Shooting with a truncated series for a quartic-plus-sextic potential on the line

(a) A particle on the line has H = −d²/dx² + V with V = 2x⁶ − x⁴ (ħ²/2m = 1). E₀ is its lowest energy. Enclose E₀ with a few terms of a Taylor series.
(b) As in (a), with V = 4x⁶ − x⁴.

Bounds are rounded outwards (lower ones down, upper ones up). Gaps and percentages come from the rounded numbers as printed.

(a) The ground state has no node, so work among even states. By symmetry all formulas are written for x > 0.

Solve (H − E)Pφ = 0 by a series P = Σcₙxⁿ with c₀ = 1, and cut it off, leaving (H − E)Pφ = Rφ. If P > 0 and R ≥ 0, Barta's inequality gives E₀ ≥ E. If R ≤ 0 up to a first zero of P, then Pφ cut off there is a trial state, and E₀ ≤ E.

With E = 4/5 and φ = e^(−5x²/4), n(n − 1)cₙ = (5n − 83/10)cₙ₋₂ − (25/4)cₙ₋₄ − cₙ₋₆ + 2cₙ₋₈. So c₂ = (17/10)/2 = 17/20 and c₄ = (1989/200 − 25/4)/12 = 739/2400. Stopping there,
  P = 739x⁴/2400 + 17x²/20 + 1 > 0
  R = 739x¹⁰/1200 + 3341x⁸/2400 − 1487x⁶/1920 + 8863x⁴/24000 = x⁴(x² − 1/2)²(739x²/1200 + 8863/6000) + 2123x⁸/4000 + 26339x⁶/48000 ≥ 0
so E₀ ≥ 4/5 = 0.8.

With E = 1 and φ = e^(−x²/2), n(n − 1)cₙ = (2n − 4)cₙ₋₂ − cₙ₋₄ − cₙ₋₆ + 2cₙ₋₈. So c₂ = 0/2 = 0, c₄ = (−1)/12 = −1/12, c₆ = (−2/3 − 1)/30 = −1/18 and c₈ = (−2/3 + 1/12 + 2)/56 = 17/672. Stopping there,
  P = 17x⁸/672 − x⁶/18 − x⁴/12 + 1 = (x² − 3)²(17x⁴/672 + 2x²/27 + 1/9) + 67x⁶/3024 + 5x⁴/224 > 0
  R = 17x¹⁴/336 − 275x¹²/2016 − 275x¹⁰/2016 + 137x⁸/252 = (17/336)x¹⁰(x² − 2)² + (19/288)x⁸(x² − 683/266)² + 38861x⁸/357504 ≥ 0
so E₀ ≥ 1.

With E = 4/3 and φ = e^(−x²), n(n − 1)cₙ = (4n − 22/3)cₙ₋₂ − 4cₙ₋₄ − cₙ₋₆ + 2cₙ₋₈. So c₂ = (2/3)/2 = 1/3, c₄ = (26/9 − 4)/12 = −5/54 and c₆ = (−125/81 − 4/3 − 1)/30 = −157/1215. Stopping there,
  P(2) = 1 + 4/3 − 40/27 − 10048/1215 < 0
  −R = 314x¹²/1215 + 68x¹⁰/1215 − 3101x⁸/2430 + 4193x⁶/3645 = x⁶(x² − 1)²(314x²/1215 + 523/1620) + (1/4)x⁶(x² − 16/9)² + 109x⁶/2916 ≥ 0 up to x = 2
so E₀ ≤ 4/3 < 1.34.

So 1.00 ≤ E₀ ≤ 1.34, a gap of 28% of the zero-point energy (1.21). Numerically (uncertified) E₀ ≈ 1.171. On the same scale the lower bounds 0.80 and 1.00 miss it by 31% and 14%, and the upper by 14%.

(b) With E = 1 and φ = e^(−3x²/2), n(n − 1)cₙ = (6n − 10)cₙ₋₂ − 9cₙ₋₄ − cₙ₋₆ + 4cₙ₋₈. So c₂ = 2/2 = 1 and c₄ = (14 − 9)/12 = 5/12. Stopping there,
  P = 5x⁴/12 + x² + 1 > 0
  R = 5x¹⁰/3 + 43x⁸/12 − 3x⁶/4 + 5x⁴/6 = (27/160)x⁴(x² − 20/9)² + 5x¹⁰/3 + 1639x⁸/480 ≥ 0
so E₀ ≥ 1.

With E = 5/3 and φ = e^(−3x²/2), n(n − 1)cₙ = (6n − 32/3)cₙ₋₂ − 9cₙ₋₄ − cₙ₋₆ + 4cₙ₋₈. So c₂ = (4/3)/2 = 2/3, c₄ = (80/9 − 9)/12 = −1/108 and c₆ = (−19/81 − 6 − 1)/30 = −293/1215. Stopping there,
  P(2) = 1 + 8/3 − 4/27 − 18752/1215 < 0
  −R = 1172x¹²/1215 − 248x¹⁰/1215 − 2617x⁸/540 + 81449x⁶/14580 = x⁶(x² − 3/2)²(1172x²/1215 + 11857/4860) + x¹⁰/4 + 49x⁸/162 + 5657x⁶/58320 ≥ 0 up to x = 2
so E₀ ≤ 5/3 < 1.67.

So 1.00 ≤ E₀ ≤ 1.67, a gap of 45% of the zero-point energy (1.50). Numerically (uncertified) E₀ ≈ 1.490. On the same scale the lower bound misses it by 33%, and the upper by 12%.